Exactly solvable pieces for the mixed-spin (1, 2) Heisenberg model on the pendant-spin kagome lattice, J = (1/3, −1)

Spins 1 (A sites) and 2 (B sites) sit on the infinite kagome lattice with one extra site hanging from every site. Its 2D cell has six sites (A1 to A3, B1 to B3), and A2(0,1) is A2 shifted by (0,1) cells. Each cell's nine bonds form two symmetry classes:
class 1, J₁ = 1/3: A1–A2, A1–A2(0,1), A1–A3, A1–A3(−1,1), A2–A3, A2–A3(−1,0) (making a connected net)
class 2, J₂ = −1: A1–B1, A2–B3, A3–B2 (to the pendant sites, making dimers)
H = Σ J Sᵢ·Sⱼ counts each bond once, with ħ = 1. Bound the ground-state energy per site, e.

Decimal bounds are rounded outwards (lower ones down, upper ones up). Gaps and percentages come from the printed numbers.

Let cₖ be the mean of ⟨S·S⟩ over class k. The classes have 1 and 1/2 bonds per site, so e = (1/3)c₁ − (1/2)c₂. An operator inequality on a small piece, averaged over its symmetry copies, constrains c₁ and c₂ in any state. Minimizing e under such constraints gives a lower bound. A piece's sites are numbered as listed, and a sum of spins shares its letter with its quantum number.

Single bonds allow −2 ≤ c₁ ≤ 1 for spins 1 and 1 and −3 ≤ c₂ ≤ 2 for spins 1 and 2, so e ≥ −5/3, with the optimum c = (−2, 2).

Stars.
(a) On the four-arm star {A1, A2, A3, A2(0,1), A3(−1,1)}, K = S₂+S₃+S₄+S₅ and T = S₁+K give S₁·K = (1/2)T(T+1) − (1/2)K(K+1) − 1, with minimum −5 at (K, T) = (4, 3) (next −4 at (3, 2), then −3 at (2, 1)). Its four bonds of class 1 give 4c₁ ≥ −5, which the last optimum's −8 violates.
By c₂ ≤ 2 and (a), e = (1/2)(−c₂) + (1/12)(4c₁) ≥ −1 − 5/12 = −17/12, now at c = (−5/4, 2).

Simplices.
(b) On the triangle {A1, A2, A3}, T = S₁+S₂+S₃ gives S₁·S₂ + S₁·S₃ + S₂·S₃ = (1/2)T(T+1) − 3, with minimum −3 at T = 0 (next −2 at 1, then 0 at 2). Its three bonds of class 1 give 3c₁ ≥ −3, which the last optimum's −15/4 violates.
By c₂ ≤ 2 and (b), e = (1/2)(−c₂) + (1/9)(3c₁) ≥ −1 − 1/3 = −4/3, now at c = (−1, 2).

Pieces with weighted inner bonds.
(c) On the bow tie {A1, A2, A3, A2(0,1), A3(−1,1)}, K = S₂+S₃, L = S₄+S₅, M = K+L and T = S₁+M give 2S₁·M + S₄·S₅ + S₂·S₃ = T(T+1) − M(M+1) + (1/2)L(L+1) + (1/2)K(K+1) − 6, with minimum −8 at (K, L, M, T) = (1, 1, 2, 1), (1, 2, 3, 2) and (2, 2, 4, 3) (next −7 at (0, 1, 1, 0) and (0, 2, 2, 1)), up to swapping like groups of sites. Its six bonds of class 1, counted with their weights, give 10c₁ ≥ −8, which the last optimum's −10 violates.
By c₂ ≤ 2 and (c), e = (1/2)(−c₂) + (1/30)(10c₁) ≥ −1 − 4/15 = −19/15, now at c = (−4/5, 2).

Trial states give upper bounds.
Point the spins in a plane, with A1 at 0°, A2 at 120°, A3 at 240°, B1 at 0°, B2 at 240°, B3 at 120° in every cell. Then c₁ = cos 120° and c₂ = 2cos 0°, so e ≤ −7/6 < −1.1666.
Put A3 and B2 down and A1, A2, B1 and B3 up in every cell. Then 4 of 6 and 0 of 3 bonds are antiparallel, so c = (−1/3, 2) and e ≤ −10/9 < −1.1111.
On each antiparallel bond, with i up and j down, now apply exp(−2iθ SˣᵢSʸⱼ), and write s = sin θ, u = cos θ. These gates commute, and a partner of spin S shortens a site's mean spin by u^(2S). Summing 2S over a site's partners gives m = 4 (A1, A2), 8 (A3) and 0 (B1, B2, B3). With g = uᵐ⁻¹, a gated bond's ⟨S·S⟩ is multiplied by gᵢgⱼ + s(gᵢ + gⱼ), and any other's by u^(2S) for each partner that its ends don't share:
  c₁ = (1/3)u⁴ − (2/3)u¹⁰ − (2/3)su³ − (2/3)su⁷
  c₂ = (4/3)u⁴ + (2/3)u⁸
At s = 0.06, c ≈ (−0.4031, 1.9809) and e ≤ −1.1248.
Or isolate the bonds {A1, B1}, {A2, B3} and {A3, B2}, repeated in every cell. Rotation-averaged ground states make all other bonds vanish. So e ≤ (−3 × 2)/6 = −1.

Each row keeps the pieces above it, except in the last column. Gaps run from the exact fractions above to the −7/6 of the coplanar state, relative to its magnitude.
pieces added | inequalities kept for these pieces (the strongest for each left side) | e ≥ | gap | e ≥ from these and single bonds
single bonds | 4 | −1.6667 | 43% | −1.6667
stars | 5 | −1.4167 | 21% | −1.4167
simplices | 1 | −1.3334 | 14% | −1.3334
pieces with weighted inner bonds | 13 | −1.2667 | 8.6% | −1.2667
Of the inequalities kept in all rows together, 16 aren't printed above, as no bound in the table needs them.

So −1.2667 ≤ e ≤ −1.1666. The coplanar state, with c = (−1/2, 2), leaves slack 0 in c₂ ≤ 2 and 3 in (c). Multiplied by 1/2 and 1/30, that is 0% and 100% of the gap of 1/10. With e ≤ −7/6, the inequalities above force −0.800 ≤ c₁ ≤ −0.500; c₂ ≥ 1.800.